Shooting with a truncated series for a quartic-plus-sextic potential in three dimensions

(a) A particle in three dimensions has H = −∇² + V with V = r⁶/20 + r⁴ (ħ²/2m = 1). E₀ is its lowest energy with angular momentum ℓ = 1. Enclose E₀ with a few terms of a Taylor series.
(b) As in (a), with ℓ = 2.

(a) Writing ψ = rYf(r), with Y a spherical harmonic, makes f a radial function in 5 dimensions, with ∇²f = f″ + 4f′/r and weight r⁴.

Solve (H − E)Pφ = 0 by a series P = Σcₙrⁿ with c₀ = 1, and cut it off, leaving (H − E)Pφ = Rφ. If P > 0 and R ≥ 0, Barta's inequality gives E₀ ≥ E. If R ≤ 0 up to a first zero of P, then Pφ cut off there is a trial state, and E₀ ≤ E.

With E = 13/2 and φ = e^(−5r²/4), n(n + 3)cₙ = (5n − 4)cₙ₋₂ − (25/4)cₙ₋₄ + cₙ₋₆ + (1/20)cₙ₋₈. So c₂ = 6/10 = 3/5, c₄ = (48/5 − 25/4)/28 = 67/560 and c₆ = (871/280 − 15/4 + 1)/54 = 101/15120. Stopping there,
  P = 101r⁶/15120 + 67r⁴/560 + 3r²/5 + 1 > 0
  R = 101r¹²/302400 + 547r¹⁰/43200 + 4661r⁸/43200 + 137r⁶/960 ≥ 0
so E₀ ≥ 13/2 = 6.5.

With E = 8 and φ = e^(−r²), n(n + 3)cₙ = (4n − 6)cₙ₋₂ − 4cₙ₋₄ + cₙ₋₆ + (1/20)cₙ₋₈. So c₂ = 2/10 = 1/5 and c₄ = (2 − 4)/28 = −1/14. Stopping there,
  P(3) = 1 + 9/5 − 81/14 < 0
  −R = r¹⁰/280 + 43r⁸/700 − 15r⁶/28 + 38r⁴/35 = (1/280)r⁶(r² − 3)² + (29/350)r⁴(r² − 795/232)² + 2093r⁴/18560 ≥ 0 up to r = 3
so E₀ ≤ 8.

So 6.50 ≤ E₀ ≤ 8.00, a gap of 20% of the height above the bottom of the well. Numerically (uncertified) E₀ ≈ 7.348. On the same scale the lower bound misses it by 12%, and the upper by 8.9%.

(b) Writing ψ = r²Yf(r), with Y a spherical harmonic, makes f a radial function in 7 dimensions, with ∇²f = f″ + 6f′/r and weight r⁶.

With E = 10 and φ = e^(−5r²/4), n(n + 5)cₙ = (5n − 5/2)cₙ₋₂ − (25/4)cₙ₋₄ + cₙ₋₆ + (1/20)cₙ₋₈. So c₂ = (15/2)/14 = 15/28 and c₄ = (75/8 − 25/4)/36 = 25/288. Stopping there,
  P = 25r⁴/288 + 15r²/28 + 1 > 0
  R = 5r¹⁰/1152 + 229r⁸/2016 + 1741r⁶/40320 + 157r⁴/4032 ≥ 0
so E₀ ≥ 10.

With E = 12 and φ = e^(−r²), n(n + 5)cₙ = (4n − 6)cₙ₋₂ − 4cₙ₋₄ + cₙ₋₆ + (1/20)cₙ₋₈. So c₂ = 2/14 = 1/7 and c₄ = (10/7 − 4)/36 = −1/14. Stopping there,
  P(3) = 1 + 9/7 − 81/14 < 0
  −R = r¹⁰/280 + 9r⁸/140 − 67r⁶/140 + 6r⁴/7 = r⁴(r² − 3)²(r²/280 + 3/35) + r⁶/280 + 3r⁴/35 ≥ 0 up to r = 3
so E₀ ≤ 12.

So 10.00 ≤ E₀ ≤ 12.00, a gap of 18% of the height above the bottom of the well. Numerically (uncertified) E₀ ≈ 11.256. On the same scale the lower bound misses it by 11%, and the upper by 6.6%.